A two-dimensional donor with Rashba coupling, in a Zeeman field

In effective atomic units, H = ½p² + 3(σ_xp_y − σ_yp_x) − 0.25σ_z − 1/r, with Pauli matrices σ. Enclose E, the lowest level with J_z = L_z + σ_z/2 = 1/2, in the 2D continuum.

Bounds, including intermediate ones, are rounded outwards (lower ones down, upper ones up), and each ε up to which W ≥ 0 is proved is rounded down. Gaps and percentages come from the printed numbers.

Without the attraction, H₀ has the lowest band ½p² − √((3p_y)² + (3p_x)² + 0.25²). At its minimum the spin makes an angle with the field whose cosine is 1/36, and the energy is E₀ = −3²/2 − 0.25²/18 ≈ −4.50347.

Absorbing the coupling into a matrix gauge field costs at most (9 + 9)/2, so the diamagnetic inequality gives E ≥ −2 − 9 − 0.25 = −11.25. Giving 0.195p² to the attraction puts its lowest level in this sector, n = 1/2, at −2/0.39. Then the band of H₀ − 0.195p² starts at −3²/1.22 − 0.61·0.25²/18 ≥ −7.380. Together, E ≥ −12.509. From above, the trial function e^(−λr) with n, m, spin = 1/2, 0, ↑ has ⟨H⟩ = 0.5λ² − 2λ − 0.25, and λ = 2 gives E ≤ −2.25.

To prove E ≥ ε, show that H − ε has no negative eigenvalue. For a share t of the kinetic energy, write H − ε = [t(p² + λ²)/2 − 1/r] + W. The bracket is diagonal in the Sturmians, which are Coulomb functions with the common exponent λ and ⟨1/r⟩ = 1. Its entries are tλn − 1, with n = radial nodes + |m| + ½, so only the first few are negative. If W ≥ 0, then W ≥ WP(PWP)⁻¹PW for any projector P (Aronszajn), and with P on a few Sturmians that leaves a finite matrix. For one function φ, with w = ⟨s, Wφ⟩ on each Sturmian s, the determinant changes sign, so that one negative eigenvalue is lifted, if ⟨φ, Wφ⟩ + Σw²/(tλn − 1) < 0. Sturmians left out of a table have w = 0.

Take t = 0.29, λ = 4.5 and ε = −9.3. Then the band of H₀ − 0.145p² starts at −3²/1.42 − 0.71·0.25²/18 ≥ −6.34050. That is at least ε + tλ²/2 = −6.36375, so W ≥ 0. For the single Sturmian φ with n, m, spin = 1/2, 0, ↑,
  Wφ = [1.5975/r − 0.825 + 3(σ_xp_y − σ_yp_x) − 0.25σ_z]φ.
The table has each operator's element between s and φ at λ = 1. By scaling, w is their sum with the weights −0.825/4.5 ≈ −0.18333, 3 and −0.25/4.5 ≈ −0.055556, plus 1.5975 for s = φ.
s (n, m, spin) | overlap | σ_xp_y − σ_yp_x | σ_z | w | tλn − 1 | w²/(tλn − 1)
1/2, 0, ↑ | 1/2 | 0 | 1/2 | 1.478 | −0.3475 | −6.286
3/2, 0, ↑ | −1/2 | 0 | −1/2 | 0.1194 | 0.9575 | 0.01489
3/2, 1, ↓ | 0 | √2/2 | 0 | 2.121 | 0.9575 | 4.698
The last column and ⟨φ, Wφ⟩ = 1.478 add up to −0.095 < 0. That lifts the bracket's only negative entry, so E ≥ −9.3.

A mixture φ = Σ c·s does better, at t = 0.21, λ = 5 and ε = −8.35. Then the band of H₀ − 0.105p² starts at −3²/1.58 − 0.79·0.25²/18 ≥ −5.69895. That covers ε + tλ²/2 = −5.725. With ⟨X⟩ for ⟨s, Xφ⟩ at λ = 5,
  w = ⟨s, Wφ⟩ = 3.95·n·c − 4.15⟨1⟩ + 3⟨σ_xp_y − σ_yp_x⟩ − 0.25⟨σ_z⟩.
s (n, m, spin) | c | ⟨1⟩ | ⟨σ_xp_y − σ_yp_x⟩ | ⟨σ_z⟩ | w | tλn − 1 | w²/(tλn − 1)
1/2, 0, ↑ | 20 | 2.200 | −5.657 | 2.200 | 12.85 | −0.475 | −347.6
3/2, 0, ↑ | −2 | −2.400 | 1.225 | −2.400 | 2.385 | 0.575 | 9.893
3/2, 1, ↓ | −8 | −2.57321 | 14.8492 | 2.57321 | 7.183 | 0.575 | 89.73
5/2, 0, ↑ | −1 | −0.1000 | 5.657 | −0.1000 | 7.536 | 1.625 | 34.95
5/2, 1, ↓ | 1 | 1.886 | −2.449 | −1.886 | −4.827 | 1.625 | 14.34
7/2, 0, ↑ | 0 | 0.3000 | −1.225 | 0.3000 | −4.995 | 2.675 | 9.327
7/2, 1, ↓ | 0 | −0.2828 | −1.732 | 0.2828 | −4.093 | 2.675 | 6.263
Here Σ cw = 182.4 and the last column sums to −183.1. Their total is negative, so E ≥ −8.35.

Now P takes all Sturmians with n ≤ N. The upper bound is Rayleigh–Ritz's in the same shells, with its own λ, and both are checked in interval arithmetic.
N | functions | λ | t | lower | upper | gap/binding | seconds, given λ
1/2 | 1 | 4.5 | 0.29 | −9.3 | −2.2 | 1.9 | 0.009
3/2 | 3 | 4 | 0.28 | −8.57 | −7.56 | 0.27 | 0.009
5/2 | 5 | 4 | 0.27 | −8.327 | −8.06 | 0.071 | 0.009
9/2 | 9 | 4 | 0.265 | −8.2466 | −8.2336 | 0.0035 | 0.01
13/2 | 13 | 4 | 0.264 | −8.24270 | −8.24208 | 1.7e-4 | 0.01
19/2 | 19 | 4 | 0.264 | −8.2424989 | −8.2424932 | 1.5e-6 | 0.01
27/2 | 27 | 4 | 0.26 | −8.242496995 | −8.242496983 | 3.2e-9 | 0.009
With E₀ = −1297/288, the binding energy obeys 3.739024760 ≤ E₀ − E ≤ 3.739024773, and relative gaps use its lower end. The earlier lower bounds fall short of the best upper one by 80% (diamagnetic inequality), 114% (shared kinetic energy), 28% (one-function projection) and 2.9% (mixture).

Perturbation theory from −2 adds −0.25 at first order, and −9 (|m| = 1) at second order. Its total, −11.25, is below the best lower bound by 80% of the binding energy.

At N = 13/2 and λ = 4, a small t leaves more Sturmians with tλn < 1, and a large t makes W ≥ 0 fail sooner:
t | 1/(tλ) | W ≥ 0 is proved up to ε = | lower
0.03 | 8.33 | −4.883 | none found
0.07 | 3.57 | −5.402 | −8.2478
0.1 | 2.50 | −5.804 | −8.2452
0.264 | 0.947 | −8.229 | −8.24270
0.52 | 0.481 | −13.537 | −13.54

The best Ritz function's moments (uncertified), with the first trial's in brackets, are ⟨1/r⟩ ≈ 5.56 (4.00), ⟨r⟩ ≈ 0.334 (0.500), ⟨σ_xp_y − σ_yp_x⟩ ≈ −3.60 (0) and ⟨σ_z⟩ ≈ 0.234 (1.00). The weights of abs(m) = 0 and 1 are 0.6168 and 0.3832.

Other levels, bounded the same way:
sector | level | lower | upper | level − E ≥ | ≤
J_z = −1/2 | 1 | −8.1381 | −8.1380 | 0.1043 | 0.1045
J_z = 3/2 | 1 | −5.7742 | −5.7741 | 2.4682 | 2.4684
J_z = −3/2 | 1 | −5.7572 | −5.7571 | 2.4852 | 2.4854

Varying the Zeeman field:
Zeeman field | E₀ | binding at least | at most
0 | −4.5 | 3.6871 | 3.6872
0.125 | −5185/1152 | 3.7131 | 3.7132
0.25 | −1297/288 | 3.7390 | 3.7391
0.5 | −325/72 | 3.7900 | 3.7901
1 | −41/9 | 3.8891 | 3.8892